Local-energy lower bounds in the S sector of charges −1, −1, +4 with masses 6, 1, 12

Particles 1, 2 and 3 have charges −1, −1, +4 and masses 6, 1, 12, and move in continuous space. With ħ = 1,
H = p₁²/12 + p₂²/2 + p₃²/24 − 4/r₁ − 4/r₂ + 1/r₁₂,
where r₁ and r₂ are measured from particle 3 and p₃ = −p₁ − p₂.
The S sector has L = 0 and even parity. Its continuum starts at E∞ = −32, the 1s energy of the pair (1, 3), whose reduced mass is 4. Bound the bottom E₁ of its spectrum from below without knowing any higher level, with gaps relative to the binding energy B = E∞ − E₁.

Bounds and the final range are rounded outwards (lower ends down, upper ends up). Gaps come from the printed numbers.

Barta's inequality. Take φ = exp(−S), which needn't be normalizable. Writing ψ = φf gives ⟨H⟩ = ∫ |φ|² Σᵢ|∇ᵢf|²/(2mᵢ) + ⟨Hφ/φ⟩, so E₁ is at least the infimum of the local energy Hφ/φ = V + Σᵢ(ΔᵢS − |∇ᵢS|²)/(2mᵢ). The poles of the potential V cancel if S's slope in each distance is exactly that pair's reduced mass times its attraction, here 4 × 4, (12/13) × 4 and −(6/7) × 1. That gives S₀ = 16r₁ + (48/13)r₂ − (6/7)r₁₂ and, with θᵢ the angle at particle i,
Hφ/φ = −3623/91 + (16/7) cos θ₁ + (288/91) cos θ₂ − (64/13) cos θ₃.
This is least on a straight line, since a stationary triangle would need all three cosines' coefficients to share a strict sign. With particle 1, 2 or 3 in the middle it is −307/7, −593/13 or −2679/91, so E₁ ≥ −593/13. Dropping the repulsion and p₃² gives −56, which is worse. From above, 111 Hylleraas terms give E₁ ≤ −36.3379, which sets the scale B ≈ 4.338.

Cubic corrections. Take S = S₀ + P/(ℓ² + r₁² + r₂²) with ℓ = 0.4, where the cubic P leaves those slopes unchanged wherever two particles meet. Hφ/φ is concave in P, so the best P solves a convex problem. Its terms were dropped one at a time, always the one least missed on a sample of triangles. The table admits them in the reverse order, and gives the best bound so far:
term added | E₁ ≥ | gap/B
r₁₂² | −593/13 | 2.1
r₁³ | −45.3 | 2.1
r₂³ | −41.43 | 1.2
r₂(r₁² − r₁₂²) | −39.16 | 0.65
r₁(r₂² − r₁₂²) | −39.14 | 0.65
r₁₂³ | −39.12 | 0.64
[r₁r₂(r₁ + r₂ − r₁₂) + r₁₂(r₁² + r₂²)/2] | −38.31 | 0.45
r₁² | −38.23 | 0.44
r₂² | −38.2 | 0.43
r₁₂(r₁² − r₂²) | −38.2 | 0.43
With all the terms, ℓ = 0.09 gives −38.62, ℓ = 0.2 gives −38.21 and ℓ = 1 gives −38.78.

Certificates. Clearing denominators turns Hφ/φ − E into a polynomial of degree 11, and its Bernstein coefficients are checked to be nonnegative on boxes of size and shape that cover all triangles, however large. With P's coefficients rounded, which can cost a little,
P = 0.51r₁₂² − 2.6r₁³ − 1.6r₂³ proves E₁ ≥ −41.47;
P = 0.39r₁₂² − 2.2r₁³ − 0.92r₂³ − 0.74r₂(r₁² − r₁₂²) proves E₁ ≥ −39.19;
P = 0.37r₁₂² − 3r₁³ − 1.7r₂³ − 0.94r₁₂³ − 0.91r₁(r₂² − r₁₂²) − 1.8r₂(r₁² − r₁₂²) + 1.7[r₁r₂(r₁ + r₂ − r₁₂) + r₁₂(r₁² + r₂²)/2] proves E₁ ≥ −38.36. On a few triangles, the local energy of S₀ compares as follows with that for the last P, whose three parts use the unrounded slopes:
r₁, r₂, r₁₂ | Hφ/φ for S₀ | S's three slopes | V | terms linear in S | quadratic term | Hφ/φ
0.1, 0.2, 0.1 | −43.9 | 15.7, 3.08, −0.169 | −50.0 | 54.5 | −39.9 | −35.4
0.1, 0.2, 0.3 | −29.4 | 15.7, 3.54, 0.320 | −56.7 | 58.3 | −34.9 | −33.3
0.2, 0.1, 0.1 | −45.6 | 14.6, 3.66, −0.254 | −50.0 | 55.1 | −38.7 | −33.6
0.2, 0.3, 0.4 | −34.2 | 14.9, 3.21, 0.629 | −30.8 | 29.4 | −35.6 | −37.0
0.2, 1, 1 | −37.0 | 15.8, 1.80, 1.17 | −23.000 | 22.566 | −36.524 | −36.958
0.3, 0.4, 0.5 | −35.9 | 14.4, 3.10, 0.768 | −21.3 | 19.5 | −34.4 | −36.2
0.5, 0.2, 0.4 | −41.9 | 12.9, 4.15, 0.417 | −25.5 | 29.7 | −33.3 | −29.1
0.6, 0.8, 1 | −35.9 | 13.9, 3.10, 0.803 | −10.67 | 8.95 | −32.73 | −34.45

What holds the cubic bound down at ℓ = 0.4. The dual optimum (uncertified) is a distribution over the triangles where Hφ/φ is least. Each row merges nearby triangles and shows the heaviest:
weight | r₁, r₂, r₁₂
53% | 0.134, 0.405, 0.475
26% | 0.010, 0.275, 0.265 (flat)
12% | infinitely large, as 1.00 : 0.67 : 0.33 (flat)
9% | 0.123, ≈ 0, 0.123 (flat)
< 1% | all others

Higher degrees. Take S = S₀ + P/(ℓ² + r₁² + r₂²)ⁿ, with P of degree 2n + 1 and ℓ from a coarse scan:
n | coefficients | ℓ | E₁ ≥ | gap/B | seconds
1 | 10 | 0.4 | −38.2 | 0.43 | 0.7
2 | 40 | 0.2 | −36.486 | 0.034 | 6
3 | 98 | 0.2 | −36.3628 | 0.0057 | 50
So −36.3628 ≤ E₁ ≤ −36.3379. The binding energy lies between 4.3379 and 4.3628.